Stretching zero-point energy of HPS

Consider the 2 bonds of HPS, leaving out all other motion: 1 is P–S (1.933 Å, a = 1.6 Å⁻¹); 2 is P–H (1.442 Å, a = 1.7 Å⁻¹). With Δrᵢ a bond's extension and aᵢ its Morse parameter, let xᵢ = aᵢΔrᵢ ∈ ℝ, pᵢ = −i∂/∂xᵢ and yᵢ = 1 − exp(−xᵢ). Wilson's kinetic matrix and B3LYP/def2-TZVPP force constants, rounded and without couplings under 0.4%, give symmetric matrices g and f. In cm⁻¹, H = p·gp + y·fy, with

p·gp = 2.74p₁² + 49.9p₂² − 0.62p₁p₂,
y·fy = 45200y₁² + 24700y₂² + 3000y₁y₂.

Bound its lowest eigenvalue E. All claims are about this model, not about experiment.

Bounds, including any figure marked "at least" or "at most", are rounded outwards (lower ones down, upper ones up); within lower bounds, ε and d·η/2 are rounded up, and the bonds' energies down, while the full N is shrunk slightly. The percentages below come from the printed numbers.

Uncoupled, each bond would be a Morse oscillator with energy √(gᵢᵢfᵢᵢ) − gᵢᵢ/4, in all 351.2354 + 1097.7187 = 1448.9541. Since |2gᵢⱼpᵢpⱼ| ≤ ε(gᵢᵢpᵢ² + gⱼⱼpⱼ²) for ε = |gᵢⱼ|/√(gᵢᵢgⱼⱼ), and likewise for f, paying for the cross terms leaves the shares (0.973, 0.973) of the gᵢᵢ and (0.955, 0.955) of the fᵢᵢ. So E ≥ 338.57 + 1058.04 = 1396.61, and with one quantum in bond 1 the next level is at least 2069.75.

Completing a square with any vector field F(x) gives p·gp ≥ div F − F·g⁻¹F. Take F = N(y − η) for a matrix N with diagonal d, so that div F = Σdᵢ(1 − yᵢ), and put η = f⁻¹d/2. What remains is a quadratic form, and

E ≥ tr N − d·η/2 whenever f − Nᵀg⁻¹N ⪰ 0.

For N = diag(345.9, 1103.7) that matrix has the pivots 1500, 3.59, and E ≥ 1449.6 − 12.77. The choice N = √(gf) makes the matrix vanish. Its trace is half the sum of the harmonic frequencies 703.1, 2219.8, which before their rounding is at least 1461.4327. It has d = (351.40, 1110.03) and η = (0.00315, 0.0223), whose unrounded values give d·η/2 ≤ 12.9183. A rounded version that passes the test exactly is N = [351.4, −2.43; 41.63, 1110.02], which gives 1448.501.

From above, take the product of exp(−bᵢ(1 − mᵢ)xᵢ + bᵢyᵢ), with b = (128.4, 22.25) and means ⟨y⟩ = m = (0.00315, 0.0223). Its energy is 718.112 (kinetic) + 718.136 (variances) + 12.942 (m·fm). Ritz's method multiplies it by polynomials in y. Each distance below is to the best opposite bound, 1448.516525 or 1448.516532, relative to the anharmonic correction 12.9183.

method | bound | distance | time
N diagonal | ≥ 1436.83 | 90% | 20 ms
N full (4 entries) | ≥ 1448.5144 | 0.017% | 2 ms
degree 0 (1 function) | ≤ 1449.20 | 5.3% | 10 ms
degree 2 (6 functions) | ≤ 1448.528 | 0.089% | 10 ms
degree 4 (15 functions) | ≤ 1448.516567 | 0.00033% | 10 ms
degree 6 (28 functions) | ≤ 1448.516532 | 5.4×10⁻⁵% | 10 ms

Temple's inequality, with the variance 0.003199 at degree 6 and the next level's bound 2069.75, gives E ≥ 1448.516525. That beats the full N. So 1448.516525 ≤ E ≤ 1448.516532 for HPS, and the uncoupled value is too high by at least 0.43.

Relative to the diagonal, bonds 1 and 2 are coupled by −0.027 in g and 0.045 in f, and their y's have correlation −0.031 in the Ritz state. Ignoring it costs at most 12 from below (N diagonal) and at most 0.69 from above (a product).

For other masses, recalculate the full N, and the Ritz value at degree 6 with b and m adapted to the new g. A deuteron on bond 2 makes g₂₂ = 25.75 and 1141.6729 ≤ E ≤ 1141.6753.

Gaps and ratios use the printed bounds unless stated. Intermediate decimals and uncertified values are each rounded from full precision. The final lower bound is from Temple's inequality. The rounded N that is printed proves less.